The second electron miniband of a GaAs/AlGaAs superlattice with seven layers in 19 nm

At zero in-plane momentum, an electron's envelope u(z) has H = −(d/dz) p (d/dz) + V, with p = (38.1/m) meV nm² for a relative mass m. These model layers repeat without end:

layer | material | d (nm) | V (meV) | m
1 | Al0.4Ga0.6As | 2.5 | 330 | 0.1
2 | GaAs | 3 | 0 | 0.067
3 | Al0.2Ga0.8As | 1.5 | 165 | 0.084
4 | GaAs | 3.5 | 0 | 0.067
5 | Al0.1Ga0.9As | 2 | 85 | 0.075
6 | Al0.3Ga0.7As | 3 | 250 | 0.092
7 | GaAs | 3.5 | 0 | 0.067

Enclose miniband 2 for all Bloch vectors, in meV.

All bounds are rounded outwards (lower ones down, upper ones up). Widths, gaps and percentages come from the printed bounds.

A free (Neumann) cut lets u jump, so it can only lower the levels. A hard (Dirichlet) one forces u = 0, and can only raise them. Neither leaves any dependence on the Bloch vector. Cutting all seven interfaces leaves boxes with levels V + p(jπ/d)², from j = 0 if free and j = 1 if hard. Here p ≈ 381.0, 568.7, 453.6, 568.7, 508.0, 414.1, 568.7 and pπ²/d² ≈ 601.7, 623.6, 1990, 458.2, 1253, 454.1, 458.2. Rounded outwards, the free levels start 0, 0, 0 and the hard ones 459, 459, 624.

Cutting through the middles of layers 1, 3 and 6 leaves three wells.

between layers | lowest free levels ≥ | lowest hard levels ≤
1 and 3 | 79.5, 404.9 | 212.4
3 and 6 | 56.7, 227.3 | 116.2, 401.4
6 and 1 | 95.5 | 145.4, 595.5

Sorted, these put miniband 2 in [79.5, 145.4] and miniband 3 above 95.5, which doesn't separate them.

Each level is certified by a count. A layer's solution with end values u and w gives ⟨H − E⟩ = a(u² + w²) − 2buw, where q = √(|E − V|/p), a = pq cot qd and b = pq/sin qd (hyperbolic if E < V). Adding these forms gives an exact Schur complement, a cyclic matrix in which neighbouring interfaces couple by −b (the last by +b if u is antiperiodic). So the levels below E number Σ ⌊qd/π⌋, over layers with E > V, plus that matrix's negative pivots (Wittrick–Williams).

By Floquet theory the bottom of miniband 2 is the second antiperiodic level. At E = 109.8, with p and q unrounded in the later columns:

layer | E − V | q | qd | a | b
1 | −220.2 | 0.7602 | 1.901 | 302.889 | 88.574
2 | 109.8 | 0.4394 | 1.318 | 64.483 | 258.063
3 | −55.2 | 0.3489 | 0.523 | 329.490 | 289.009
4 | 109.8 | 0.4394 | 1.538 | 8.209 | 250.012
5 | 24.8 | 0.2209 | 0.442 | 237.247 | 262.459
6 | −140.2 | 0.5818 | 1.746 | 256.104 | 86.764
7 | 109.8 | 0.4394 | 1.538 | 8.209 | 250.012

From the interface before layer 1, the diagonal is 311.098, 367.372, 393.973, 337.699, 245.456, 493.351, 264.313 and the corner entry 250.012. These rounded entries have pivots 311, 342, 199, −81.3, 1014, 425, 0.18, of the same signs as the exact ones, so the count is 0 + 1 = 1 and the bottom is above 109.8.

The top of miniband 2 is the second periodic level. At E = 117.3:

layer | E − V | q | qd | a | b
1 | −212.7 | 0.7472 | 1.868 | 298.585 | 90.080
2 | 117.3 | 0.4542 | 1.363 | 54.581 | 263.974
3 | −47.7 | 0.3243 | 0.486 | 325.863 | 290.777
4 | 117.3 | 0.4542 | 1.590 | −4.861 | 258.316
5 | 32.3 | 0.2522 | 0.504 | 232.092 | 265.095
6 | −132.7 | 0.5661 | 1.698 | 250.673 | 88.779
7 | 117.3 | 0.4542 | 1.590 | −4.861 | 258.316

From the interface before layer 1, the diagonal is 293.724, 353.166, 380.444, 321.002, 227.231, 482.765, 245.812 and the corner entry −258.316. These rounded entries have pivots 294, 326, 166, −187, 584, 362, −0.17, of the same signs as the exact ones, so the count is 0 + 2 = 2 and the top is below 117.3.

Bisecting on the same count gives the levels for each choice of cut:

cut at | bottom ≥ | top ≤ | excess over the last row's width | time
every interface | 0 | 459 | 6053% | –
every barrier | 79.5 | 145.4 | 783% | 0.4 s
middle of layer 1 only | 105.2 | 126.6 | 187% | 0.1 s on average
middle of layer 2 only | 107.85 | 117.37 | 28% | –
middle of layer 3 only | 85.4 | 121.1 | 379% | –
middle of layer 4 only | 71.3 | 131.6 | 708% | –
middle of layer 5 only | 109.77 | 117.73 | 6.7% | –
middle of layer 6 only | 102.9 | 126.0 | 210% | –
middle of layer 7 only | 107.9 | 146.2 | 413% | –
no cut | 109.82 | 117.28 | – | 79 ms

The free cut in layer 3 loses about 24 at the bottom. Adding γu² just after it and subtracting γu² just before it changes nothing in the uncut crystal, but makes the bound 108.25 at γ = −230, 109.82 at γ = −470 and 108.85 at γ = −940 meV nm. These γ are chosen from the uncut crystal's edge state, as about half, once and twice its p(du/dz)/u ≈ −469 there.

With no cut, the bottom is also at most 109.83 and the top at least 117.27, so the width lies in [7.44, 7.46]. Miniband 1 ends in [68.09, 68.10], so the gap below lies in [41.72, 41.74]. Miniband 3 starts in [146.66, 146.67], so the gap above lies in [29.38, 29.40].